LiH₃⁵⁺ as a triangle with a tail: a lower bound from the local energy of a combination of Slater functions

An electron moves around these fixed nuclei, with positions (x, y, z) in bohr:
  1: charge 3 at (0.03, 0, 0)
  2: charge 1 at (−1.01, 0.6, 0)
  3: charge 1 at (−1.01, −0.6, 0)
  4: charge 1 at (1.26, 0, 0)
E is the ground-state energy. In atomic units, without the constant repulsion between the nuclei, H = −∇²/2 + V, where V is the sum over the nuclei of −(charge)/(distance from the nucleus). Write Δ for ∇².
A variational calculation with many Gaussians gives E ≈ −6.992 (computed). The task is to prove a lower bound without a basis set.

Terms that are alike share a coefficient, and are written as sums:
  Σ is over all the nuclei
  Σ_A is over nucleus 1
  Σ_B is over nuclei 2 and 3
  Σ_C is over nucleus 4
  Σ_K is over the pairs (1, 2) and (1, 3), 1.2 apart
  Σ_L is over the pair (2, 3), 1.2 apart
  Σ_M is over the pair (1, 4), 1.2 apart
Inside a sum, a is the electron's distance from the first nucleus and b from the second. So |∇a| = 1 and Δa = 2/a, and c = ∇a·∇b is the cosine of the angle between the directions to the two nuclei. Also r² = x² + y² + z².

For a positive function P, which may have cusps but no kink across a surface, the local energy of φ = P is
  W = Hφ/φ = V − ΔP/(2P).
For any state ψ, integration by parts gives ⟨ψ|H − W|ψ⟩ = ∫|∇ψ − ψ∇φ/φ|²/2 ≥ 0, so E ≥ inf W (Barta's inequality). If P is a linear combination of fixed functions, W ≥ a given bound is one linear constraint on the coefficients for each point, so the best bound comes from linear programs, and needs no integrals. Only a few constraints are active. Adding a multiple of f to P changes W at the rate ((V − W)f − Δf/2)/P. The sum of these rates, weighted by the active constraints' Lagrange multipliers, is the rate at which the best bound starts to change, so it gives the coefficient's sign. The exception is an f that outgrows P far away, as a negative coefficient would then make P negative. Limits are for ε → 0⁺. Where W diverges, the constraint is that its leading coefficient is not negative, and the rates are those of that coefficient. The rates use the printed coefficients. Multipliers and optimized values are only computed. The multipliers add up to 1, apart from those where W diverges, and negligible ones are left out. “Proved” means that P > 0 and W ≥ the bound were verified for all configurations by interval arithmetic on boxes, with 1/r as a coordinate far away, and with each pole bounded through its coefficient. Proved bounds are rounded down, and the gaps and their percentages come from the bounds and E as printed.

Far away, W tends to −k²/2 if P falls off as exp(−kr), so the bound can only approach E if k ≤ √(−2E) ≈ 3.74. Start with equal orbitals on all the nuclei, P = Σ(exp(−3.4a)). At a nucleus, W has a pole with coefficient 3.4/P minus the charge. For one nucleus of each kind:
  nucleus 1: P ≈ 1.049, coefficient 0.241
  nucleus 2: P ≈ 1.034, coefficient 2.288
  nucleus 4: P ≈ 1.016, coefficient 2.346
No pole is negative, and E ≥ −9.2 is proved, which leaves a gap of 2.2 to the computed E. W is lowest at (−0.46, 0, 0), 0.49 from nucleus 1, which is constraint (1).

Each new term comes from a scan of simple ones, with exponents and constants sized from the variational calculation. Every candidate in turn is added, with all the coefficients roughly optimized, and is set aside if that fails or makes them very large. One of the rest is picked by how close its bound comes to the computed E, with a penalty for a long formula. The other candidates shown are sampled afterwards, favouring those that gain, but leaving out any that beat it or nearly tie. Pairs of the candidates shown are tried too, though some may be skipped. A pair is kept only if it looks clearly better than those tried that include the term picked and have no tiny coefficient. The search also tries dropping a term that it added earlier. These tries are reported only when they are adopted.

Round 1. About 120 candidates are tried for a term βf, including these:
  f = Σ_M(exp(−1.7a − 3.4b)), Δf = Σ_M((−3.4/a − 6.8/b + 2.89(5 + 4c)) exp(−1.7a − 3.4b)).
  f = Σ_B(a exp(−6a)), Δf = Σ_B((2/a − 24 + 36a) exp(−6a)).
  f = Σ_L((a − b)² exp(−1.7a − 1.7b)), Δf = Σ_L((4(a − b)/a − 3.4(a − b)²/a − 4(a − b)/b − 3.4(a − b)²/b + 4(1 − c) + 5.78(1 + c)(a − b)²) exp(−1.7a − 1.7b)).
  f = Σ_K(b exp(−3.4a)), Δf = Σ_K((2/b − 6.8b/a + 11.56b − 6.8c) exp(−3.4a)). It outgrows P far away, so β ≥ 0.
With all the coefficients optimized again:
  f | rate at (1) | best β | bound
  Σ_M(exp(−1.7a − 3.4b)) | −0.030 | −0.75 | −9.12
  Σ_B(a exp(−6a)) | −0.19 | −3.5 | −8.41
  Σ_L((a − b)² exp(−1.7a − 1.7b)) | −0.43 | −4.0 | −8.32
  Σ_K(b exp(−3.4a)) | −3.1 | no gain (meaning under about 1% of what is left to gain)
Keep Σ_L((a − b)² exp(−1.7a − 1.7b)), so that P = Σ(exp(−3.4a)) + β Σ_L((a − b)² exp(−1.7a − 1.7b)).
With β = −4, E ≥ −8.35 is proved, which leaves a gap of 1.4.
At the optimum, the active constraints are:
  (1) (0.51, 0, 0), 0.48 from nucleus 1: multiplier 0.98
  (2) (−0.44, 0.62, 0), 0.57 from nucleus 2: multiplier 0.02

Round 2. About 120 candidates are tried for a term γf, including these:
  f = Σ_B(a² exp(−3.4a)), Δf = Σ_B((6 − 20.4a + 11.56a²) exp(−3.4a)). It outgrows P far away, so γ ≥ 0.
  f = Σ_A(a³ exp(−3.4a)), Δf = Σ_A((12a − 27.2a² + 11.56a³) exp(−3.4a)). It outgrows P far away, so γ ≥ 0.
  f = exp(−3.4√(0.2 + r²)), Δf = (11.56r²/(0.2 + r²) + 3.4r²/((0.2 + r²)√(0.2 + r²)) − 10.2/√(0.2 + r²)) exp(−3.4√(0.2 + r²)).
  f = Σ_L((a + b) exp(−1.7a − 1.7b)), Δf = Σ_L((2/a − 3.4(a + b)/a + 2/b − 3.4(a + b)/b − 6.8(1 + c) + 5.78(1 + c)(a + b)) exp(−1.7a − 1.7b)). It outgrows P far away, so γ ≥ 0.
  f = Σ_C(a² exp(−10a)), Δf = Σ_C((6 − 60a + 100a²) exp(−10a)).
  f = Σ_M(ab exp(−5a − 5b)), Δf = Σ_M((2a/b + 2b/a − 10a(2 + c) − 10b(2 + c) + 2c + 50ab(1 + c)) exp(−5a − 5b)).
  f = Σ_A(a exp(−3.4a)), Δf = Σ_A((2/a − 13.6 + 11.56a) exp(−3.4a)). It outgrows P far away, so γ ≥ 0.
With all the coefficients optimized again:
  f | rates at (1), (2) | weighted sum | best γ | bound
  Σ_B(a² exp(−3.4a)) | −0.084, 1.7 | −0.048 | no gain
  Σ_A(a³ exp(−3.4a)) | −0.31, 0.80 | −0.29 | no gain
  exp(−3.4√(0.2 + r²)) | 0.83, 0.55 | 0.82 | 0.38 | −8.05
  Σ_L((a + b) exp(−1.7a − 1.7b)) | −0.089, 1.5 | −0.057 | no gain
  Σ_C(a² exp(−10a)) | −0.017, −0.000011 | −0.017 | −28 | −8.26
  Σ_M(ab exp(−5a − 5b)) | 0.036, −0.00053 | 0.035 | 1.7 | −8.26
  Σ_A(a exp(−3.4a)) | 1.2, 1.1 | 1.2 | 0.25 | −8.08
Keep exp(−3.4√(0.2 + r²)), so that P = Σ(exp(−3.4a)) + β Σ_L((a − b)² exp(−1.7a − 1.7b)) + γ exp(−3.4√(0.2 + r²)).
With γ = 0.38 and β = −3, E ≥ −8.06 is proved, which leaves a gap of 1.1.

Round 3. About 120 candidates are tried for a term δf, including these:
  f = Σ_A(a exp(−6a)), Δf = Σ_A((2/a − 24 + 36a) exp(−6a)).
  f = exp(−3.4√(0.5 + r²)), Δf = (11.56r²/(0.5 + r²) + 3.4r²/((0.5 + r²)√(0.5 + r²)) − 10.2/√(0.5 + r²)) exp(−3.4√(0.5 + r²)).
  f = Σ_K(exp(−1.7a − 1.7b)/(a + b)), Δf = Σ_K((−3.4/(a(a + b)) − 3.4/(b(a + b)) + 5.78(1 + c)/(a + b) − 2/(a(a + b)²) − 2/(b(a + b)²) + 6.8(1 + c)/(a + b)² + 4(1 + c)/(a + b)³) exp(−1.7a − 1.7b)).
  f = z² exp(−3.4√(0.2 + r²))/(0.2 + r²), Δf = (2/(0.2 + r²) − 23.8z²/((0.2 + r²)√(0.2 + r²)) − 14z²/(0.2 + r²)² + 11.56r²z²/(0.2 + r²)² + 17r²z²/((0.2 + r²)²√(0.2 + r²)) + 8r²z²/(0.2 + r²)³) exp(−3.4√(0.2 + r²)).
  f = Σ_A(exp(−6a)), Δf = Σ_A((36 − 12/a) exp(−6a)).
  f = Σ_C(exp(−3.4a)/(1 + a)), Δf = Σ_C((−6.8/(a(1 + a)) + 11.56/(1 + a) − 2/(a(1 + a)²) + 6.8/(1 + a)² + 2/(1 + a)³) exp(−3.4a)).
With all the coefficients optimized again:
  f | best δ | bound
  Σ_A(a exp(−6a)) | −0.15 | −8.01
  exp(−3.4√(0.5 + r²)) | 0.46 | −8.00
  Σ_K(exp(−1.7a − 1.7b)/(a + b)) | no gain
  z² exp(−3.4√(0.2 + r²))/(0.2 + r²) | −0.17 | −7.94
  Σ_A(exp(−6a)) | 2.6 | −7.70
  Σ_C(exp(−3.4a)/(1 + a)) | −0.70 | −7.97
Keep Σ_A(exp(−6a)), so that P = Σ(exp(−3.4a)) + β Σ_L((a − b)² exp(−1.7a − 1.7b)) + γ exp(−3.4√(0.2 + r²)) + δ Σ_A(exp(−6a)).
With δ = 3, γ = 8.2 and β = −1, E ≥ −7.72 is proved, which leaves a gap of 0.73.
At the optimum, the active constraints are:
  (1) (0.24, 0, 0), 0.21 from nucleus 1: multiplier 0.59
  (2) (0.64, 0, 0), 0.61 from nucleus 1: multiplier 0.37
  (3) (−0.56, 0.44, 0), 0.48 from nucleus 2: multiplier 0.04

Round 4. So far k = 3.4. Try other values in P = Σ(exp(−ka)) + β Σ_L((a − b)² exp(−0.5ka − 0.5kb)) + γ exp(−k√(0.2 + r²)) + δ Σ_A(exp(−6a)), optimizing the coefficients for each:
  k = 2.6: set aside (meaning that the optimization failed, or made a coefficient far larger)
  k = 2.9: −8.26
  k = 3.2: −7.92
  k = 3.4: −7.70
  k = 3.5: −7.73
  k = 3.7: −7.95
So k stays at 3.4.

Round 5. About 120 candidates are tried for a term ηf, including these:
  f = Σ_C(exp(−3.4a)/(1 + a)).
  f = Σ_M(exp(−5a − 5b)), Δf = Σ_M((−10/a − 10/b + 50 + 50c) exp(−5a − 5b)).
  f = z² exp(−6√(0.2 + r²)), Δf = (2 + 36r²z²/(0.2 + r²) + 6r²z²/((0.2 + r²)√(0.2 + r²)) − 42z²/√(0.2 + r²)) exp(−6√(0.2 + r²)).
  f = z² exp(−3.4√(0.5 + r²))/(0.5 + r²), Δf = (2/(0.5 + r²) − 23.8z²/((0.5 + r²)√(0.5 + r²)) − 14z²/(0.5 + r²)² + 11.56r²z²/(0.5 + r²)² + 17r²z²/((0.5 + r²)²√(0.5 + r²)) + 8r²z²/(0.5 + r²)³) exp(−3.4√(0.5 + r²)).
With all the coefficients optimized again:
  f | rates at (1), (2), (3) | weighted sum | best η | bound
  Σ_C(exp(−3.4a)/(1 + a)) | −0.070, −0.14, −0.0038 | −0.093 | −0.69 | −7.65
  Σ_M(exp(−5a − 5b)) | 0.015, 0.038, −0.00011 | 0.023 | 6.3 | −7.64
  z² exp(−6√(0.2 + r²)) | −0.017, −0.010, −0.0082 | −0.014 | −10 | −7.55
  z² exp(−3.4√(0.5 + r²))/(0.5 + r²) | −0.050, −0.047, −0.042 | −0.049 | −2.4 | −7.58
Keep z² exp(−6√(0.2 + r²)), so that P = Σ(exp(−3.4a)) + β Σ_L((a − b)² exp(−1.7a − 1.7b)) + γ exp(−3.4√(0.2 + r²)) + δ Σ_A(exp(−6a)) + ηz² exp(−6√(0.2 + r²)).
With η = −10, δ = 2, γ = 6 and β = −2, E ≥ −7.57 is proved, which leaves a gap of 0.58.
At the optimum, the active constraints are:
  (1) (0.13, 0, 0.16), 0.19 from nucleus 1: multiplier 0.4
  (2) (−0.56, 0.4, 0), 0.49 from nucleus 2: multiplier 0.33
  (3) (0.66, 0, 0), 0.60 from nucleus 4: multiplier 0.16
  (4) (0.02, 0, 0.56), 0.56 from nucleus 1: multiplier 0.11

Round 6. About 120 candidates are tried for a term ζf, including these:
  f = x² exp(−3.4√(0.5 + r²))/(0.5 + r²), Δf = (2/(0.5 + r²) − 23.8x²/((0.5 + r²)√(0.5 + r²)) − 14x²/(0.5 + r²)² + 11.56r²x²/(0.5 + r²)² + 17r²x²/((0.5 + r²)²√(0.5 + r²)) + 8r²x²/(0.5 + r²)³) exp(−3.4√(0.5 + r²)).
  f = Σ_A(a exp(−10a)), Δf = Σ_A((2/a − 40 + 100a) exp(−10a)).
  f = Σ_L((a + b) exp(−1.7a − 1.7b)). It outgrows P far away, so ζ ≥ 0.
  f = Σ_M((a − b)² exp(−1.7a − 1.7b)), Δf = Σ_M((4(a − b)/a − 3.4(a − b)²/a − 4(a − b)/b − 3.4(a − b)²/b + 4(1 − c) + 5.78(1 + c)(a − b)²) exp(−1.7a − 1.7b)).
  f = Σ_M((a² − b²) exp(−10a)), Δf = Σ_M((−60a + 20b²/a + 100a² − 100b² + 40bc) exp(−10a)).
With all the coefficients optimized again:
  f | rates at (1), (2), (3), (4) | weighted sum | best ζ | bound
  x² exp(−3.4√(0.5 + r²))/(0.5 + r²) | −0.047, 0.12, 0.22, −0.078 | 0.047 | 0.49 | −7.54
  Σ_A(a exp(−10a)) | 0.21, −0.021, −0.035, −0.050 | 0.066 | 1.2 | −7.50
  Σ_L((a + b) exp(−1.7a − 1.7b)) | −0.15, 0.37, −0.022, −0.024 | 0.056 | no gain
  Σ_M((a − b)² exp(−1.7a − 1.7b)) | 0.17, −0.026, −0.71, 0.032 | −0.051 | no gain
  Σ_M((a² − b²) exp(−10a)) | 1.5, 0.11, 0.062, 0.25 | 0.67 | 0.050 | −7.53
Keep Σ_A(a exp(−10a)), so that P = Σ(exp(−3.4a)) + β Σ_L((a − b)² exp(−1.7a − 1.7b)) + γ exp(−3.4√(0.2 + r²)) + δ Σ_A(exp(−6a)) + ηz² exp(−6√(0.2 + r²)) + ζ Σ_A(a exp(−10a)).
With ζ = 1, η = −10, δ = 1.7, γ = 6 and β = −1.8, E ≥ −7.51 is proved, which leaves a gap of 0.52.
At the optimum, the active constraints are:
  (1) (−0.57, 0.39, 0), 0.49 from nucleus 2: multiplier 0.78
  (2) (0.01, 0, 0.57), 0.57 from nucleus 1: multiplier 0.14
  (3) (−0.07, 0, 0), 0.10 from nucleus 1: multiplier 0.06
  (4) (0.08, 0, 0.12), 0.13 from nucleus 1: multiplier 0.02

Round 7. About 120 candidates are tried for a term κf, including these:
  f = Σ_K(exp(−1.7a − 3.4b)), Δf = Σ_K((−3.4/a − 6.8/b + 2.89(5 + 4c)) exp(−1.7a − 3.4b)).
  f = z² exp(−6√(0.5 + r²)), Δf = (2 + 36r²z²/(0.5 + r²) + 6r²z²/((0.5 + r²)√(0.5 + r²)) − 42z²/√(0.5 + r²)) exp(−6√(0.5 + r²)).
  f = x² exp(−6√(0.5 + r²)), Δf = (2 + 36r²x²/(0.5 + r²) + 6r²x²/((0.5 + r²)√(0.5 + r²)) − 42x²/√(0.5 + r²)) exp(−6√(0.5 + r²)).
  f = Σ_M(b² exp(−3.4a)), Δf = Σ_M((6 − 6.8b²/a + 11.56b² − 13.6bc) exp(−3.4a)). It outgrows P far away, so κ ≥ 0.
  f = Σ_M((a − b)² exp(−1.7a − 1.7b)).
  f = exp(−3.4√(0.5 + r²)).
With all the coefficients optimized again:
  f | rates at (1), (2), (3), (4) | weighted sum | best κ | bound
  Σ_K(exp(−1.7a − 3.4b)) | 0.63, −0.050, −0.093, −0.10 | 0.48 | 0.16 | −7.47
  z² exp(−6√(0.5 + r²)) | −0.00408, 0.0232, −0.00465, −0.00415 | −0.00030 | no gain
  x² exp(−6√(0.5 + r²)) | 0.010, −0.0061, −0.0046, −0.0045 | 0.0066 | 62 | −7.36
  Σ_M(b² exp(−3.4a)) | 0.62, 0.31, 2.7, −0.48 | 0.68 | 0.016 | −7.49
  Σ_M((a − b)² exp(−1.7a − 1.7b)) | −0.028, 0.029, 0.11, 0.22 | −0.0068 | no gain
  exp(−3.4√(0.5 + r²)) | 0.069, 0.17, −0.53, −0.36 | 0.039 | 1.7 | −7.45
Keep x² exp(−6√(0.5 + r²)), so that P = Σ(exp(−3.4a)) + β Σ_L((a − b)² exp(−1.7a − 1.7b)) + γ exp(−3.4√(0.2 + r²)) + δ Σ_A(exp(−6a)) + ηz² exp(−6√(0.2 + r²)) + ζ Σ_A(a exp(−10a)) + κx² exp(−6√(0.5 + r²)).
With κ = 60, ζ = 4.3, η = −5, δ = 4, γ = 12 and β = −0.4, E ≥ −7.37 is proved, which leaves a gap of 0.38.

In all, P = Σ(exp(−3.4a)) − 0.4 Σ_L((a − b)² exp(−1.7a − 1.7b)) + 12 exp(−3.4√(0.2 + r²)) + 4 Σ_A(exp(−6a)) − 5z² exp(−6√(0.2 + r²)) + 4.3 Σ_A(a exp(−10a)) + 60x² exp(−6√(0.5 + r²))
gives E ≥ −7.37. The gap is 5.4% of the binding energy, −E.